Two-sided bounds on the ionization energies of Ga₂

Ga₂ has a bond of 3.05 Å along z. Ĥ is the Coulomb Hamiltonian of 6 electrons (56 more are frozen) in 8 orbitals: 7σg² 7σu² 8σg² of Hartree–Fock (RHF) in cc-pVTZ, and the 5 virtual combinations closest to the STO-3G space. Its rounded integrals define a finite-basis problem, not the continuum one. Energies are in eV, with totals counted from E(RHF) = −3846.527 Eh. The Fock levels are 7σg −12.87, 7σu −10.36, 8σg −5.09, 4πu 2.75, 4πg 4.19 and 8σu 6.54. Percentages are uncertified weights of vectors in excitations i → a of the RHF determinant (only the largest are listed).

ψ is the lowest of 176 ¹Ag states (in D₂h). Bound the vertical ionization energies I₁ ≤ I₂ ≤ …, counted within each symmetry, to ²Ag and ²B₁u states of Ga₂⁺ in the same orbitals, with trial spaces of up to n + 1 holes and n particles (1h, 2h1p, …) and sharp floors under higher levels. Bounds are rounded outwards. Widths are taken from the printed bounds; other table entries, intermediate steps and diagnostics use unrounded values.

As exceptions, the intervals for I + ε and comparisons between bounds come from the printed numbers. In the tables, the Ritz value θ₁ is an upper bound, and so is rounded up.

A converged Temple bound fixes ψ's energy at −1.5201. Counted from there, Ritz values θ_j are upper bounds on I_j. Let W be the Gram matrix of their residuals, with W₁₁ = σ₁². Let β_m be level m + 1, rounded down after an untimed diagonalization and proved by a Cholesky factorization, so that I_(m+1) ≥ β_m. If θ_m < β_m, the eigenvalues of the m×m matrix θ_j δ_jk − W_jk/√((β_m − θ_j)(β_m − θ_k)) are lower bounds on I₁ to I_m (Lehmann; Temple for m = 1).

²Ag has 132 states, beginning with 91% 8σg hole, 75% 7σg hole, 39% 7σg 8σg² → 4πu² and 35% 7σu 8σg² → 4πu 4πg, and β₁ = 12.18, β₂ = 12.95 and β₃ = 13.06. The bare 8σg hole has θ = 5.092 + 1.520, and 19% of its variance is from 2h1p terms; its largest part is 34% 7σg 7σu 8σg → 4πu 4πg. At 3h2p, θ₁ = 5.076, θ₂ = 12.339, W₁₁ = 2.036, W₂₂ = 3.143 and |W₁₂| = 0.03811. Temple gives I₁ ≥ 5.076 − 2.036/(12.18 − 5.076) ≈ 4.78. For m = 2 the diagonal is 5.076 − 2.036/7.874 = 4.82 and 12.339 − 3.143/0.611 = 7.19, and the coupling 0.03811/√(7.874×0.611) = 0.0174, so I₁ ≥ 4.81 and I₂ ≥ 7.19.
space | size | ms | θ₁ | σ₁ | I₁ ≥ (m = 1) | I₁ ≥ (m = 2) | I₁ ≥ (m = 3) | I₂ without β₁
1h | 2 | 0.4 | 6.62 | 5.19 | 1.77 | – | – | ≤ 14.39
2h1p | 6 | 0.4 | 6.27 | 4.74 | 2.47 | – | – | ≤ 13.25
3h2p | 44 | 0.7 | 5.08 | 1.43 | 4.78 | 4.81 | – | [7.19, 12.34]
4h3p | 82 | 1 | 5.06 | 1.16 | 4.86 | 4.87 | – | [10.95, 12.24]
5h4p | 124 | 1 | 5.0117 | 0.0164 | 5.0116 | 5.0116 | 5.0116 | [12.1854, 12.1858]

²B₁u has 132 states, beginning with 52% 7σu hole, 50% 8σg² → 8σu, 64% 7σu 8σg² → 4πu² and 59% 7σu 8σg² → 4πu², and β₁ = 11.62, β₂ = 11.93 and β₃ = 12.05. The bare 7σu hole has θ = 10.363 + 1.520, and 33% of its variance is from 2h1p terms; its largest part is 24% 7σg 8σg → 8σu. At 3h2p, Temple gives I₁ ≥ 9.904 − 2.353²/(11.62 − 9.904) ≈ 6.67.
space | size | ms | θ₁ | σ₁ | I₁ ≥ (m = 1) | I₁ ≥ (m = 2) | I₁ ≥ (m = 3)
1h | 1 | 0.4 | 11.89 | 4.69 | – | – | –
2h1p | 6 | 0.4 | 10.49 | 3.95 | −3.29 | – | –
3h2p | 42 | 0.7 | 9.91 | 2.35 | 6.67 | – | –
4h3p | 82 | 0.9 | 9.58 | 0.806 | 9.25 | 6.04 | –
5h4p | 121 | 1 | 9.57 | 0.536 | 9.42 | 8.77 | 9.18
At 4h3p, m = 2 is 11 times looser than Temple.

The best bounds, including those from β, compare with Koopmans' theorem (ε is the Fock level, as rounded) as follows, for the distinct tabulated levels enclosed to within 2 eV:
state | largest part | I | width/I | Koopmans' −ε | I + ε
1 ²Ag | 91% 8σg hole | [5.0116, 5.0117] | 0.0020% | 5.09 | [−0.0784, −0.0783]
1 ²B₁u | 52% 7σu hole | [9.42, 9.57] | 1.6% | 10.36 | [−0.94, −0.79]
2 ²Ag | 75% 7σg hole | [12.1854, 12.1858] | 0.0033% | 12.87 | [−0.6846, −0.6842]